Lehmann's and Ritz's bounds from two functions for a quartic potential on the half-line

A particle on the half-line x > 0, with ψ(0) = 0, has H = −d²/dx² + V with V = x⁴/20 (ħ²/2m = 1). E₀ < E₁ < … are its levels. Enclose E₀ and E₁ with 2 × 2 matrices.

Bounds, including those on roots, are rounded outwards (lower ones down, upper ones up). Percentage gaps come from the rounded numbers as printed.

Writing ψ = xf(x) makes f a radial function in 3 dimensions, with ∇²f = f″ + 2f′/x and weight x².

The harmonic potential V₀ = 9x²/16 has levels eₙ = (3/4)(4n + 3). Since
  V − V₀ + 13/8 = x⁴/20 − 9x²/16 + 13/8 = (1/20)(x² − 45/8)² + 11/256 ≥ 0
min–max gives E₂ ≥ 33/4 − 13/8 = 53/8.

Put K = H − 53/8, and take χ₁ = φ = e^(−3x²/8) and χ₂ = x²φ. Then Kχ₁ = (x⁴/20 − 9x²/16 − 35/8)φ and Kχ₂ = (x⁶/20 − 9x⁴/16 − 11x²/8 − 6)φ. Averaging over the normalized φ², ⟨xⁿ⁺²⟩/⟨xⁿ⟩ = 2(n + 3)/3, so ⟨x²⟩ = 2, ⟨x⁴⟩ = 20/3, ⟨x⁶⟩ = 280/9, ⟨x⁸⟩ = 560/3, ⟨x¹⁰⟩ = 12320/9 and ⟨x¹²⟩ = 320320/27. Then
  A₁₁ = (χ₁, Kχ₁) = ⟨x⁴/20 − 9x²/16 − 35/8⟩ = 1/3 − 9/8 − 35/8 = −31/6
  A₁₂ = (χ₁, Kχ₂) = ⟨x⁶/20 − 9x⁴/16 − 11x²/8 − 6⟩ = 14/9 − 15/4 − 11/4 − 6 = −197/18
  A₂₂ = (χ₂, Kχ₂) = ⟨x⁸/20 − 9x⁶/16 − 11x⁴/8 − 6x²⟩ = 28/3 − 35/2 − 55/6 − 12 = −88/3
  B₁₁ = (Kχ₁, Kχ₁) = ⟨x⁸/400 − 9x⁶/160 − 31x⁴/256 + 315x²/64 + 1225/64⟩ = 7/15 − 7/4 − 155/192 + 315/32 + 1225/64 = 4303/160
  B₁₂ = (Kχ₁, Kχ₂) = ⟨x¹⁰/400 − 9x⁸/160 + 37x⁶/1280 + 939x⁴/320 + 601x²/64 + 105/4⟩ = 154/45 − 21/2 + 259/288 + 313/16 + 601/32 + 105/4 = 42059/720
  B₂₂ = (Kχ₂, Kχ₂) = ⟨x¹²/400 − 9x¹⁰/160 + 229x⁸/1280 + 303x⁶/320 + 553x⁴/64 + 33x²/2 + 36⟩ = 4004/135 − 77 + 1603/48 + 707/24 + 2765/48 + 33 + 36 = 153487/1080
and the overlaps are S = [[1, 2], [2, 20/3]]. A is negative definite, with determinant 10295/324.

Write E = 53/8 − s. Ritz's det(A + sS) = 0 is 864s² − 6480s + 10295 = 0, with roots of at least 5.2152 and 2.2847. Lehmann's det(B + sA) = 0 is 8236000s² − 63377520s + 106202101 = 0, with roots of at most 5.2293 and 2.4659. The latter is Ritz's method for 1/K on the vectors Kχ, and gives lower bounds on E₀ and E₁, since K has no third negative level.

So 1.3957 ≤ E₀ ≤ 1.4098 and 4.1591 ≤ E₁ ≤ 4.3403, gaps of 0.49% and 6.3% of the numerical spacing. The uncertified numerical values are 1.39981 and 4.28996.